Glauber dynamics of the Ising antiferromagnet in a field on the anisotropic honeycomb lattice

Every site of the anisotropic honeycomb lattice (each site has 2 zigzag bonds and 1 vertical bond) has a spin + or −. A configuration's weight has a factor 4/5 per zigzag bond with equal spins, 1/6 per vertical bond with equal spins and 3 per +. At rate 1 each site is redrawn given the rest. Bound the generator's least nonzero decay rate Δ, for all large periodic systems whose sides are multiples of 6 cells.

All bounds and ranges are rounded outwards (lower limits down, upper ones up). The percentage width comes from the printed bounds.

Dobrushin's bound. A one-site difference between two coupled copies heals at rate 1. It spreads to a neighbour no faster than its influence, the total variation by which it changes that neighbour's law. So Δ ≥ 1 − Σ influence. Throughout, outside neighbours are treated as independent, even if shared or adjacent, which only adds cases. A site's law, as one neighbour (the partner) changes, with one row for each value of its odds:
other neighbours | odds +:− without the partner | P(+) if the partner is +, − | influence (decimals rounded up)
zigzag bond:
zigzag +, vertical + | 2:5 | 8/33, 1/3 | 1/11
zigzag +, vertical − | 72:5 | 288/313, 18/19 | 162/5947
zigzag −, vertical + | 5:8 | 1/3, 25/57 | 2/19
zigzag −, vertical − | 45:2 | 18/19, 225/233 | 81/4427
vertical bond:
zigzag ++ | 48:25 | 8/33, 288/313 | 0.6778
zigzag +− | 3:1 | 1/3, 18/19 | 35/57
zigzag −− | 75:16 | 25/57, 225/233 | 0.5271
With the largest influences rounded up, 1 − (2·2/19 + 1·0.6778) gives Δ ≥ 0.111.

Pairs. Minus the generator is a sum H of projectors hₓ = 1 − (conditional average over site x), which commute unless adjacent, so H² ≥ H + Σ{h,h′} over bonds. Also {h,h′} ≥ −c(h + h′), with c the two sites' maximal correlation given the rest. The largest distinct values:
bond | their odds without each other | joint weights | c²
zigzag | 5:8, 5:8 | [[25,50], [50,64]] | 900²/(75·114·75·114) = 4/361
vertical | 48:25, 48:25 | [[2304,7200], [7200,625]] | 0.4593
So the largest c on each bond equals the largest influence, and this gains nothing on Dobrushin.

The coefficient of h may depend on the other sites, which h leaves alone. An exact check shows {h,h′} + ah + a′h′ ≥ 0 with these a, listed by the site's odds without its partner, for partner +, −:
zigzag bond: 2:5 → 0.06, 0.11; 72:5 → 0.03, 0.06; 5:8 → 0.07, 0.13; 45:2 → 0.02, 0.04
vertical bond: 48:25 → 0.67, 0.72; 75:16 → 0.52, 0.7; 3:1 → 0.61, 0.71
Over its bonds, a site's a add up to 2·0.06 + 0.67 = 0.79 amid zigzag ++, vertical +; 2·0.03 + 0.72 = 0.78 amid zigzag ++, vertical −; 0.11 + 0.07 + 0.61 = 0.79 amid zigzag +−, vertical +; 0.06 + 0.02 + 0.71 = 0.79 amid zigzag +−, vertical −; 2·0.13 + 0.52 = 0.78 amid zigzag −−, vertical +; 2·0.04 + 0.7 = 0.78 amid zigzag −−, vertical −. The largest possible sum is 0.79, so Δ ≥ 0.21.

Clusters. A semidefinite program shares the products in H² among the bonds and the connected sets of k sites, so that each set's Σb{h,h′} + Σah is ≥ 0 for every boundary. Then Δ ≥ 1 − Σa, summed over the sets that contain a site.
k | shapes | boundary cases | Δ ≥ (each a constant) | Δ ≥ (each a depends on the neighbours) | unknowns in the latter | seconds
2 | 2 | 16 | 0.111 | 0.229 | 14 | 0.02
3 | 2 | 60 | 0.181 | 0.243 | 55 | 0.08
4 | 5 | 187 | 0.219 | 0.247 | 132 | 1
5 | 8 | 698 | 0.227 | 0.248 | 345 | 27
Without the positive products of non-neighbours, k = 5 gives 0.244.

Upper bound. Δ ≤ ⟨H²⟩/⟨H⟩ for any test function. Take Σεₓuₓ, with u = 1, −1 on +, − and ε alternating in sign. With dₓ = hₓuₓ, the ratio is 1 + 2Σ_bonds Re(ε*ε′)⟨dd′⟩/Σ_sites |ε|²⟨d²⟩. Each average lies between its extremes over all boundary conditions of a surrounding patch:
patch | ⟨d²⟩ | ⟨dd′⟩ zigzag | ⟨dd′⟩ vertical | Δ ≤
6 sites (0.01 s) | 0.511 to 0.667 | 0.0299 to 0.0502 | 0.344 to 0.364 | 0.395
10 sites (0.01 s) | 0.523 to 0.624 | 0.0307 to 0.0468 | 0.348 to 0.363 | 0.344
14 sites (0.03 s) | 0.527 to 0.618 | 0.0314 to 0.0436 | 0.356 to 0.358 | 0.323
20 sites (0.4 s) | 0.57 to 0.592 | 0.0342 to 0.0414 | 0.3567 to 0.3577 | 0.282
Per cell, the last is 1 + (−4·0.0342 − 2·0.3567)/(2·0.592). So 0.248 ≤ Δ ≤ 0.282, a width of 12% of the upper bound.